The one-dimensional soft-Coulomb model of Li⁺

Two electrons on a continuous line repel by w(r) = 1/√(r² + 2.25), in atomic units. A nucleus of charge 3 attracts each with v(x) = −3/√(x² + 2.25). E is the lowest singlet, and E′ the lowest triplet.

Bounds, including those on v and orbital energies, are rounded outwards (lower ones down, upper ones up). Tabulated gaps come from the printed numbers.

Cutting the line at ±11 with Neumann conditions can only lower E, and v ≥ −0.271 outside. With one or two electrons out there, their repulsion dropped and the rest bounded as below, the energy is at least −1.623 − 0.271 = −1.894 or −2 × 0.271 = −0.542. So a lower bound for |x| < 11 holds on the whole line, up to −1.894.

At the nucleus, v(0) = −2. Inside the cuts, orbitals 1 to 5 have energies of at least −1.623, −1.038, −0.705, −0.503, −0.379. Dropping w gives E ≥ −2 × 1.623 = −3.246.

A preliminary trial state gives E ≤ −2.7. Bazley's inequality w ≥ P[P(w + c)⁻¹P]⁻¹P − c holds for any projection P and shift c > 0. If P keeps the orbital products with energy under the cutoff −2.7 + c, all others stay at or above −2.7, and a finite matrix gives the bound. For the orbitals (1,1) alone, ⟨w⟩ ≈ 0.549 would become 1/1.200 − 0.3 ≈ 0.533 at c = 0.3. The cutoff −2.4 keeps (1,1) and (1,2), where 1/(w + 0.3) ≈ [[1.200, 0], [0, 1.273]]. From unrounded entries and orbital energies, H becomes [[−2.7122, 0], [0, −2.1751]], which gives −2.713. The best trial state's main configurations in the first eight orbitals have these uncertified weights.
orbitals | energy | in that matrix's lowest state | in the best trial state
(1,1) | −2 × 1.623 = −3.246 | 1.0000 | 0.9879
(1,3) | −1.623 − 0.705 = −2.328 | left out | 0.0072
(2,2) | −2 × 1.038 = −2.076 | left out | 0.0037
(1,5) | −1.623 − 0.379 = −2.002 | left out | 0.0004
(2,4) | −1.038 − 0.503 = −1.541 | left out | 0.0002
all others | – | under 0.0005 | 0.0006

Rayleigh–Ritz with walls at ±11 gives upper bounds, and gaps are relative to w's effect, 0.539.
c | cutoff | Neumann states | lower | upper | gap | time
0.3 | −2.4 | 2 | −2.713 | −2.696 | 3.2% | 30 ms
0.7 | −2 | 6 | −2.7084 | −2.7057 | 0.50% | 30 ms
1.5 | −1.2 | 19 | −2.70763 | −2.70707 | 0.10% | 40 ms
3 | 0.3 | 78 | −2.707490 | −2.707428 | 0.012% | 50 ms
10 | 7.3 | 363 | −2.7074758 | −2.7074750 | 0.00015% | 0.17 s
So −2.7074758 ≤ E ≤ −2.7074750. Even without w, the enclosures of the orbital energies would leave a gap of 3.8×10⁻⁷. Removing one electron leaves Li²⁺ in [−1.62285, −1.62284], costing 1.0846250 to 1.0846358.

The same method encloses the other state.
state | bound without w (inside the cuts) | main orbitals and weight | lower | upper | minus E
lowest triplet | −2.661 | (1,2), 98% | −2.2829145 | −2.2829133 | [0.4245605, 0.4245625]

Heavier nuclei give:
nuclear charge | E | E′ − E
4 | [−3.88459, −3.88457] | [0.56847, 0.56850]
5 | [−5.08273, −5.08272] | [0.69615, 0.69617]
7 | [−7.51802, −7.51801] | [0.91873, 0.91875]